Sum-rule bounds on the polarizability of H₂SiOH⁺

H₂SiOH⁺ has a symmetric H₂Si–O unit in the yz plane, with z pointing from Si to O, and H′ turned about z by τ from the +y side. It has Si–H = 1.47 Å, Si–O = 1.59 Å, O–H′ = 0.97 Å, ∠HSiO = 117°, ∠SiOH′ = 131° and τ = 0°. Ĥ is the Coulomb Hamiltonian of 8 electrons (16 more are frozen) in 8 orbitals: 8a′² 9a′² 2a″² 10a′² of Hartree–Fock (RHF) in aug-cc-pVDZ, and the 4 virtual combinations spanning their coupled response to an electric field along z. Its rounded integrals define a finite-basis problem, not the continuum one. Energies are in Eh, with totals counted from E(RHF) = −365.288 Eh. The Fock levels are 8a′ −0.899 (36% on Si), 9a′ −0.827 (52% on O), 2a″ −0.789 (90% on O), 10a′ −0.747 (49% on H), v₁ −0.087, v₂ −0.058, v₃ 0.048 and v₄ 0.270. Percentages are uncertified weights of orbitals on sets of like atoms and, below, of vectors in excitations i → a of the RHF determinant (only the largest are listed).

ψ is the lowest of 924 ¹A′ states (in Cs). An excited state n, at ω above it, has strength s = |⟨n|Z|ψ⟩|², where Z sums the electrons' coordinates. Bound α_zz = 2Σs/ω in atomic units, from the sums m_k = Σsωᵏ, which are expectation values in ψ, and a sharp floor under ω. Bounds are rounded outwards. Widths are taken from the printed bounds; other table entries, intermediate steps and diagnostics use unrounded values.

Z takes ψ into 923 excited ¹A′ states, as 33% 10a′ → v₃, 22% 8a′ → v₂ and 19% 2a″ → v₁. The lowest (66% 2a″ → v₁) has ω ≥ Δ = 0.400. Both ψ and Δ come from an untimed diagonalization, and are then verified. The sums are m₀ = 6.24742, m₁ = 3.43281, m₂ = 1.93817 and m₃ = 1.15015. Putting every ω at Δ gives Unsöld's α_zz ≤ 2m₀/Δ = 12.495/0.400 ≈ 31.3. The mean is a₁ = m₁/m₀ = 0.54948, so by convexity α_zz ≥ 12.495/0.54948 ≈ 22.73. With the variance b₁² = m₂/m₀ − a₁² ≈ 0.00831, the worst case is a 2×2 matrix with elements a₁, b₁ and a* that has one level at Δ. That needs a* = 0.400 + 0.00831/(0.54948 − 0.400) ≈ 0.4556, so α_zz ≤ 12.495/(0.54948 − 0.00831/0.4556) ≈ 23.53. From m₃ the true element is a₂ ≈ 1.091, and 12.495/(0.54948 − 0.00831/1.091) ≈ 23.05 is a lower bound again. In general the sums through m_2k fix k Lanczos steps, and α_zz = 2m₀/(a₁ − b₁²/(a₂ − b₂²/…)). As the derivatives of 1/ω alternate in sign, this is too low when cut off after a_k (Gauss), and too high when closed by the a* that puts a pole at Δ (Radau):
k | a_k | b_k | a* | α_zz ≥ | ≤ | width/middle
1 | 0.5495 | 0.09116 | 0.4556 | 22.73 | 23.53 | 3.5%
2 | 1.091 | 0.6125 | 0.9904 | 23.05 | 23.24 | 0.82%
3 | 1.465 | 0.6225 | 1.216 | 23.159 | 23.199 | 0.17%
4 | 1.838 | 0.7676 | 1.347 | 23.1822 | 23.1920 | 0.042%
5 | 2.149 | 0.9775 | 1.591 | 23.1875 | 23.1903 | 0.012%

The 5 steps take 6 ms. At k = 2, Gauss puts the rounded strengths 6.084 at 0.535 and 0.163 at 1.106, and Radau 0.949 at 0.400, 5.275 at 0.572 and 0.023 at 1.659. The uncertified spectrum's main lines are 0.409 at 0.416 (69% 10a′ → v₂), 3.20 at 0.546 (89% 10a′ → v₃) and 1.76 at 0.580 (86% 8a′ → v₂). Radau's pole at Δ gives 20% of its bound, but the real level only 6.2% of α_zz. The upper side has 25% of the unrounded slack. The oscillator strengths sum to 2m₁ = 6.87, against 8 active electrons.

For comparison, coupled Hartree–Fock with all electrons and all of aug-cc-pVDZ gives α_zz = 24.7 (uncertified). At a frequency ν < 0.400, 2/ω becomes 1/(ω − ν) + 1/(ω + ν). At k = 5, the ν² coefficient of α_zz lies in [84.13, 84.39], and α_zz(ν) in:
ν | k = 1 | k = 2 | k = 5
0.12 | [23.8, 25.0] | [24.27, 24.56] | [24.4713, 24.4793]
0.24 | [28.1, 31.1] | [28.8, 29.9] | [29.473, 29.549]
0.36 | [39.8, 67.9] | [41.9, 55.7] | [47.1, 51.1]